Ground state of 24 particles with the Yukawa repulsion exp(−r)/r on a ring torus

24 identical classical particles lie on the torus (ρ − 1.5)² + z² = 1 (ρ is the distance from the z axis). Each of the 276 pairs adds v = exp(−r)/r, with r the straight-line distance. Enclose the lowest energy E₀ over all configurations.

Bounds are rounded outwards (lower ones down, upper ones up). Gaps come from the printed bounds, and shares of the gap are rounded so that they add up.

The tangent in r² at r = 3.61 gives v ≥ 0.024766 − 0.0013254r² (rounded outwards). All points lie in a ball of squared radius 6.25, so Σ_pairs r² ≤ 3600, and E₀ ≥ 2.0. A regular 24-gon at ρ = 2.5 has the distances 0.653, 1.294, 1.913, 2.5, 3.044, 3.536, 3.967, 4.33, 4.619, 4.83, 4.957, 5. Unrounded, they give v = 0.798, 0.212, 0.0771, 0.0328, 0.0157, 0.00824, 0.00477, 0.00304, 0.00213, 0.00165, 0.00142, 0.00135, so E₀ ≤ 27.8.

The best of 600 numerical descents (point group D6d), with its particles grouped by place on the meridian, and with distances and energies from the unrounded positions:
particles | ρ | z | azimuths φ (°) | nearest r | Σv within
6 | 1.625 | 0.992 | 0 60 120 180 240 300 | 1.489 | 0.8909
6 | 2.451 | 0.309 | 30 90 150 210 270 330 | 1.411 | 0.2358
6 | 2.451 | −0.309 | 0 60 120 180 240 300 | 1.411 | 0.2358
6 | 1.625 | −0.992 | 30 90 150 210 270 330 | 1.489 | 0.8909
Pairs between rows add 2.0675 (1 with 2), 1.3073 (1 with 3), 0.9138 (1 with 4), 2.1955 (2 with 3), 1.3073 (2 with 4), 2.0675 (3 with 4). The total, verified and rounded up, gives E₀ ≤ 12.113.

Let K(x, x′) = Σ_m K_m(s, s′) cos m(φ − φ′), s being the place on the meridian. If each K_m is a positive semidefinite form in a few functions of s, then Σ_ij K, with i = j included, is a sum of squares. Subtracting it and sharing the one-body terms among the pairs gives E₀ ≥ 276 min [v − 2K(x, x′) + W(x) + W(x′)] with W = −K(x, x)/23. With functions adapted to the trial configuration above, a semidefinite program picks K at sampled positions, and the minimum is then bounded rigorously on small cells that cover all positions. Its dual, the relaxed optimum, is a pair distribution that no configuration need have. The table gives its (uncertified) particle count and mean z in zones cut midway between the rows above, omitting zones with under 0.01 and merging neighbours whose means nearly coincide. Gaps are relative to 24a|v′(a)| = 9.51, with a = 1.45 the median nearest distance.
functions for m = 0, 1, … | relaxed optimum | lower bound | gap | seconds
4 3 1 1 | 5.61 at 0.87, 6.29 at 0.7, 5.96 at −0.69, 6.14 at −0.87 | 7.77 | 46% | 4.6
6 4 3 2 1 1 | 12.01 at 0.79, 11.99 at −0.79 | 10.55 | 16% | 4.9
8 7 5 4 3 2 2 1 | 6.08 at 0.95, 6.45 at 0.27, 5.32 at −0.32, 6.15 at −0.95 | 11.884 | 2.4% | 5.5
10 9 9 7 6 5 4 3 3 2 1 1 | 5.44 at 0.96, 6.63 at 0.39, 6.54 at −0.4, 5.39 at −0.96 | 12.065 | 0.50% | 8.5
13 12 11 10 9 7 7 6 5 4 3 3 2 1 1 | 5.81 at 0.94, 6.42 at 0.35, 5.95 at −0.37, 5.82 at −0.95 | 12.076 | 0.39% | 16

A harmonic costs nothing on a thin ring where its own sum vanishes. On the trial's first row of 6, the unrounded angles give Σ_ij cos m(φ − φ′) = 0, 0, 0, 0, 0, 36, 0, 0, 0, 0, 0, 36, 0, 0 for m = 1 to 14. Of the best kernel's gap of 0.037 (with shares from unrounded values), 21% is the trial's Σ_ij K, led by m = 0 (19%). Passing from sampled positions to whole cells loses 40%, and the rest is pairs above the minimum.

In all, 12.076 ≤ E₀ ≤ 12.113, a gap of 0.39% against the tangent's 106%.